Lattice gas on a chain with the infinite-range repulsion 243(1/3)ʳ, altered at short range

Each site of an infinite chain holds at most one classical particle, and every pair at distance r costs V(r) = 243(1/3)ʳ, except that V(2) = 3. Bound the least energy per site, E₀, over all configurations of density θ = 1/3, 5/9, 5/7 or 3/4.

Bounds, including those on the terms of a sum, are rounded outwards (lower ones down, upper ones up) after allowing for numerical error, so even a round value can move by one in the last place. Gaps come from the printed bounds.

Number the particles along the chain. The distance from one to its k-th successor is an integer with mean k/θ. If a potential U is convex, Jensen's inequality says that it costs least when that distance takes only the two nearest integers. Summing over k gives Hubbard's lower bound.

Here V = 81, 3, 9, 3, 1, 1/3, … is not convex, as its second difference is −12 at r = 3. The greatest convex U below V differs from it in U(3) = 7/3 and U(4) = 5/3.

Another bound treats distances below R exactly, by a linear program over the frequencies of R-site windows. The positive tail can be dropped, or kept as a convex potential by extending it linearly inwards. For R = 3 the extension is 21 and 15 at r = 1 and 2, which leaves 60 and −12 for the windows. Hubbard's bound on the convex part is then added to theirs.

At θ = 1/3, k = 1 costs at least U(3) ≥ 2.3333 per particle. Each further step in k adds 3 to the distances, and all those terms add at least 0.3461. The sum, times θ, gives E₀ ≥ 0.8931. The most even pattern, 100 repeated, has E ≤ 3.1154. Repeating 101000 does better, with E ≤ 1.1182. So Hubbard's bound leaves a gap of 20% of that energy. The table gives the lower bounds from windows, with their gaps.

R | tail dropped | tail kept
3 | 0 (100%) | −0.8847 (179%)
6 | 1.0000 (11%) | 1.1153 (0.26%)
8 | 1.1111 (0.63%) | 1.1153 (0.26%)
10 | 1.1172 (0.089%) | 1.1181 (0.0089%)

So 1.1181 ≤ E₀ ≤ 1.1182, which meet to within rounding.

At θ = 5/9, k = 1 to 5 cost at least (U(1) + 4U(2))/5 = 18.6, (2U(3) + 3U(4))/5 ≥ 1.9333, (3U(5) + 2U(6))/5 ≥ 0.7333, (4U(7) + U(8))/5 ≥ 0.0962 and U(9) ≥ 0.0123 per particle. Each further 5 in k adds 9 to the distances, and all those terms add at least 0.0022. The sum, times θ, gives E₀ ≥ 11.876. The most even pattern, 110101010 repeated, has E ≤ 13.803. Repeating 111010101010101010 does better, with E ≤ 13.313. So Hubbard's bound leaves a gap of 11%.

R | tail dropped | tail kept
3 | 10.333 (22%) | 12.469 (6.3%)
6 | 13.111 (1.5%) | 13.283 (0.23%)
8 | 13.290 (0.17%) | 13.308 (0.038%)
10 | 13.310 (0.023%) | 13.312 (0.0075%)

So 13.312 ≤ E₀ ≤ 13.313, which meet to within rounding.

At θ = 5/7, k = 1 to 5 cost at least (3U(1) + 2U(2))/5 = 49.8, (U(2) + 4U(3))/5 ≥ 2.4666, (4U(4) + U(5))/5 ≥ 1.5333, (2U(5) + 3U(6))/5 = 0.6 and U(7) ≥ 0.1111 per particle. Each further 5 in k adds 7 to the distances, and all those terms add at least 0.0344. The sum, times θ, gives E₀ ≥ 38.961. The most even pattern, 1110110 repeated, has E ≤ 43.533. Repeating 1111010 does better, with E ≤ 42.391. So Hubbard's bound leaves a gap of 8.1%.

R | tail dropped | tail kept
3 | 36.000 (15%) | 40.103 (5.4%)
6 | 42.142 (0.59%) | 42.389 (0.0047%)
8 | 42.365 (0.061%) | 42.389 (0.0047%)
10 | 42.388 (0.0071%) | 42.390 (0.0024%)

So 42.390 ≤ E₀ ≤ 42.391, which meet to within rounding.

At θ = 3/4, k = 1 to 3 cost at least (2U(1) + U(2))/3 = 55, (U(2) + 2U(3))/3 ≥ 2.55555 and U(4) ≥ 1.66666 per particle. Each further 3 in k adds 4 to the distances, and all those terms add at least 1.01249. The sum, times θ, gives E₀ ≥ 45.176. The most even pattern, 1110 repeated, has E ≤ 49.510. Repeating 11111010 does better, with E ≤ 49.177. So Hubbard's bound leaves a gap of 8.1%.

R | tail dropped | tail kept
3 | 42.000 (15%) | 46.509 (5.4%)
6 | 48.875 (0.61%) | 49.176 (0.0020%)
8 | 49.138 (0.079%) | 49.176 (0.0020%)
10 | 49.172 (0.010%) | 49.176 (0.0020%)

So 49.176 ≤ E₀ ≤ 49.177, which meet to within rounding.

The linear programs took 0.6 s.